Quantum Max Cut on a graph with 8 vertices and 13 edges

On 8 qubits, hᵢⱼ = (1 − SWAPᵢⱼ)/2 projects on a singlet. Bound the top eigenvalue λ of Σ hᵢⱼ over the 13 edges 1–2, 1–8, 2–3, 2–5, 3–4, 3–5, 3–7, 4–5, 4–7, 5–6, 6–7, 6–8, 7–8.

Bounds are rounded outwards (lower ones down, upper ones up). Percentages come from the printed bounds, and the share of λ that the matching achieves is rounded down.

Any state's score bounds λ from below. A maximum cut, {1,3,5,7} | {2,4,6,8}, misses 3–5, 3–7, 6–8, and scores 10/2 as a product state. Singlets on the matching 1–8, 2–3, 4–7, 5–6 leave 1/4 on the other edges, and score 4 + 9/4 = 6.25.

From above, a star of d edges has Σh ≤ (d+1)/2, so the positive parts of 2⟨h⟩ − 1 form a fractional matching. Its dual, yᵢ + yⱼ ≥ 1 with y = 1/2 on every vertex, gives λ ≤ (13 + 4)/2 = 8.5.

Squares of Hermitian operators are nonnegative, and expand by h² = h and {hᵢⱼ, hᵢₖ} = (hᵢⱼ + hᵢₖ − hⱼₖ)/2.
  (3 − 2(h₁₂ + h₁₈))² = 9 − 6(h₁₂ + h₁₈) − 2h₂₈, weight 1
  (3 − 2(h₄₅ + h₅₆))² = 9 − 6(h₄₅ + h₅₆) − 2h₄₆, weight 1
  (3 − 2(h₂₃ + h₂₅ + h₃₅))² = 9 − 6(h₂₃ + h₂₅ + h₃₅), weight 1
  (3 − 2(h₃₄ + h₃₇ + h₄₇))² = 9 − 6(h₃₄ + h₃₇ + h₄₇), weight 1
  (3 − 2(h₆₇ + h₆₈ + h₇₈))² = 9 − 6(h₆₇ + h₆₈ + h₇₈), weight 1
The weighted sum is ≥ 0, with constant 9 + 9 + 9 + 9 + 9 = 45. Dropping non-edges, each coefficient of −h should reach 6:
  1–2: 6
  1–8: 6
  2–3: 6
  2–5: 6
  3–4: 6
  3–5: 6
  3–7: 6
  4–5: 6
  4–7: 6
  5–6: 6
  6–7: 6
  6–8: 6
  7–8: 6
So λ ≤ 45/6 = 7.5.

Diagonalization certifies 7.04226 ≤ λ ≤ 7.04227. Measured from the lower end, the stars are 21% off and these squares 6.5%. At level k of a hierarchy, a semidefinite program finds the best sum of squares of degree-k polynomials in Paulis or swaps:
  Pauli level 1 (28 moments): λ ≤ 9.2347, 31% off
  swap level 1 (238 moments): λ ≤ 7.1337, 1.3% off
  Pauli level 2 (238 moments, 0.1 s): λ ≤ 7.0551, 0.18% off
  swap level 1 plus products of two edges (633 moments, 0.7 s): λ ≤ 7.04227, <0.001% off

Uncertified ⟨h⟩ at swap level 1 (in brackets, the top eigenstate): 0.60 (0.60) on 1–2, 0.81 (0.85) on 1–8, 0.76 (0.81) on 2–3, 0.38 (0.31) on 2–5, 0.42 (0.37) on 3–4, 0.31 (0.32) on 3–5, 0.40 (0.33) on 3–7, 0.67 (0.70) on 4–5, 0.64 (0.71) on 4–7, 0.70 (0.68) on 5–6, 0.62 (0.68) on 6–7, 0.44 (0.41) on 6–8, 0.39 (0.28) on 7–8. The relaxation puts 4.028 on the 10 pairs within {3…7}, where a total spin ≥ 1/2 allows (5 − 1)(5 + 3)/8 = 4. That constraint alone gives 7.1318, closing 2% of the gap.

Total spin 4 scores 0. For each lower total spin S, the top eigenvalue, and its bound from swap level 1 with ⟨hS²⟩ = S(S+1)⟨h⟩ imposed:
  S = 3, irrep [7,1], dimension 8 − 1 = 7: 2.969; bound 2.973
  S = 2, irrep [6,2], dimension 28 − 8 = 20: 5.161; bound 5.262
  S = 1, irrep [5,3], dimension 56 − 28 = 28: 6.550; bound 6.686
  S = 0, irrep [4,4], dimension 70 − 56 = 14: 7.042; bound 7.084
Only S = 0 has a bound reaching λ.

By the printed squares alone, the matching achieves 6.25/7.5 ≥ 83.3% of λ.